Ground-state bootstrap of coupled anharmonic modes

On the whole of ℝ², with ħ = 1, H = 0.125p_x² + 0.5p_y² + V and
  V = −0.5x² + x⁴ + 0.5y² + 0.5y⁴ + x + 2xy.
Bound the ground energy E₀ on both sides.

Bounds, including derived ones, are rounded outwards (lower ones down, upper ones up). Widths and growth factors come from the printed numbers, and keep two significant digits.

The partial derivatives of V are
  V_x = 4x³ − x + 2y + 1
  V_y = 2y³ + 2x + y
Stationarity, ⟨[H, O]⟩ = 0, gives
  O = xp_x: ⟨p_x²⟩ = 16⟨x⁴⟩ − 4⟨x²⟩ + 8⟨xy⟩ + 4⟨x⟩
  O = yp_y: ⟨p_y²⟩ = 2⟨y⁴⟩ + 2⟨xy⟩ + ⟨y²⟩
  O = p_x: 4⟨x³⟩ − ⟨x⟩ + 2⟨y⟩ + 1 = 0
  O = p_y: 2⟨y³⟩ + 2⟨x⟩ + ⟨y⟩ = 0
So E₀ = ⟨ε⟩, with ε = 3x⁴ + 1.5y⁴ − x² + 4xy + y² + 1.5x.

Every state has ⟨O†O⟩ ≥ 0, and the ground state also has ⟨O†[H, O]⟩ ≥ 0, as O cannot lower its energy. For O = ∂_x + W, with a polynomial W, these are ⟨P⟩ ≥ 0 and ⟨N⟩ ≥ 0, where
  P = 4xV_x + W² − W_x, N = ½V_xx − 2WV_x + 0.125W_x² + 0.5W_y², and likewise in the other variables, with their own ⟨p²⟩ from above as the first term of P.

From below:
  O = ∂_x + 2.3 + 0.94x + 1.2y − 2.5x² + 0.06xy − 0.58y²: P₁ = 22.25x⁴ − 0.3x³y + 2.9036x²y² − 0.0696xy³ + 0.3364y⁴ − 4.7x³ − 5.8872x²y − 0.9464xy² − 1.392y³ − 14.6164x² + 10.532xy − 1.228y² + 13.324x + 5.46y + 4.35
  O = ∂_y − 0.27 + 1.1x + 1.3y + 0.26x² + 0.08xy + 0.44y²: P₂ = 0.0676x⁴ + 0.0416x³y + 0.2352x²y² + 0.0704xy³ + 2.1936y⁴ + 0.572x³ + 0.852x²y + 1.176xy² + 1.144y³ + 1.0696x² + 4.8168xy + 2.4524y² − 0.674x − 1.582y − 1.2271
  ε − 0.123P₁ − 0.497P₂ + 0.022V_x − 0.027V_y = 0.2296528x⁴ + 0.0162248x³y − 0.4740372x²y² − 0.026428xy³ + 0.3684036y⁴ + 0.381816x³ + 0.3006816x²y − 0.4680648xy² − 0.451352y³ + 0.266226x² + 0.3106144xy − 0.0677988y² + 0.120126x + 0.131674y + 0.0968187
This equals 0.052 + vᵀGv, where the positive pivots of G's Gaussian elimination show that it is a sum of squares:
  v = (y², xy, x², y, x, 1), G = [0.3684036, −0.013214, −0.241, −0.225676, −0.244, −0.105; −0.013214, 0.0079628, 0.0081124, 0.0099676, 0.0066, 0.00548; −0.241, 0.0081124, 0.2296528, 0.1437408, 0.190908, 0.0428; −0.225676, 0.0099676, 0.1437408, 0.1422012, 0.1498272, 0.065837; −0.244, 0.0066, 0.190908, 0.1498272, 0.180626, 0.060063; −0.105, 0.00548, 0.0428, 0.065837, 0.060063, 0.0448187], pivots ≈ 0.37, 0.0075, 0.072, 0.0033, 0.0030, 0.0034
Hence E₀ ≥ 0.052.

From above:
  O = ∂_x + 4.2x + 0.4y: N₃ = −33.6x⁴ − 3.2x³y + 14.4x² − 16xy − 1.6y² − 8.4x − 0.8y + 1.785
  O = ∂_y + 0.4x + 2.3y: N₄ = −1.6xy³ − 9.2y⁴ − 1.6x² − 10xy − 1.6y² + 3.165
  −ε − 0.11N₃ − 0.21N₄ + 0.12V_x − 0.14V_y = 0.696x⁴ + 0.352x³y + 0.336xy³ + 0.432y⁴ + 0.48x³ − 0.28y³ − 0.248x² − 0.14xy − 0.488y² − 0.976x + 0.188y − 0.741
This equals −1.54 + vᵀGv:
  v = (y², xy, x², y, x, 1), G = [0.432, 0.168, −0.13, −0.14, 0.11, −0.32; 0.168, 0.26, 0.176, −0.11, 0.01, −0.16; −0.13, 0.176, 0.696, −0.01, 0.24, −0.37; −0.14, −0.11, −0.01, 0.152, 0.09, 0.094; 0.11, 0.01, 0.24, 0.09, 0.492, −0.488; −0.32, −0.16, −0.37, 0.094, −0.488, 0.799], pivots ≈ 0.43, 0.19, 0.39, 0.090, 0.087, 0.041
Hence E₀ ≤ 1.54.

Give weight 1 to x and y and weight 2 to each momentum. Both conditions, for all O up to a total weight, and stationarity, for products of two such O, form a semidefinite program in the moments. Its least and greatest ⟨H⟩ bound E₀, and its duals are checked exactly. The width between the bounds is relative to the zero-point energy, E₀ − min V ≈ 1.74.

constraints | free moments | lower | upper | width | seconds
⟨V⟩ with position moments only | 14 | −1.5838 | none | — | 0.02
weight 2, without ⟨O†[H, O]⟩ ≥ 0 | 11 | 0.072 | none | — | 0.03
weight 2 (8 operators) | 17 | 0.072 | 1.05 | 0.56 | 0.04
weight 3 (16 operators) | 35 | 0.1570 | 0.209 | 0.030 | 0.1
weight 4 (30 operators) | 52 | 0.160289 | 0.1614 | 6.4×10⁻⁴ | 0.5
weight 5 (50 operators) | 85 | 0.16036217 | 0.1603653 | 1.8×10⁻⁶ | 3
weight 6 (80 operators) | 115 | 0.16036256 | 0.16036258 | 1.1×10⁻⁸ | 13

Trial states give E₀ ≤ 0.196 (Hartree product) and E₀ ≤ 0.16036257 (44 oscillator states a variable). The bootstrap's upper bound passes the first at weight 4.

With constraints left out at weight 4, each bound's distance from the opposite end of the best interval, [0.16036256, 0.16036257], grows by the factor in brackets:

restriction | lower | upper
no product of two momenta | 0.16015 (×2.9) | 0.1625 (×2.1)
no O above weight 2 mixes variables | 0.16007 (×4.0) | 0.1671 (×6.5)
⟨O†O⟩ only without momenta | 0.070 (×1200) | 0.30 (×130)
⟨O†O⟩ only to weight 3 | 0.15968 (×9.3) | 0.179 (×18)
no O of weight 4 acts on y | 0.1580 (×32) | 0.1692 (×8.5)

The same constraints bound other means. The further columns are uncertified.

mean of | certified at weight 4 | a loose optimum at weight 2, without ⟨O†[H, O]⟩ ≥ 0 | Hartree product state
x | [−0.7676, −0.7661] | −0.50 | −0.79
y | [0.5039, 0.5051] | 0.28 | 0.53
x² | [0.7005, 0.7016] | 0.68 | 0.72
y² | [0.53340, 0.53398] | 0.63 | 0.53
xy | [−0.42851, −0.42762] | −0.45 | −0.41
x⁴ | [0.7378, 0.7391] | 0.63 | 0.75
p_x² | [2.5142, 2.5211] | 1.74 | 2.67

The covariance of x and y is in [−0.0425, −0.0399], so they are anticorrelated. The variance of y is at least 0.278, so the dipole sum rule makes its polarizability at least 4 × 0.278² ≥ 0.309. The harmonic approximation min V + ½Σω, with min V ≈ −1.584 and ω ≈ 1.48, 2.32, gives 0.316, which is provably too high.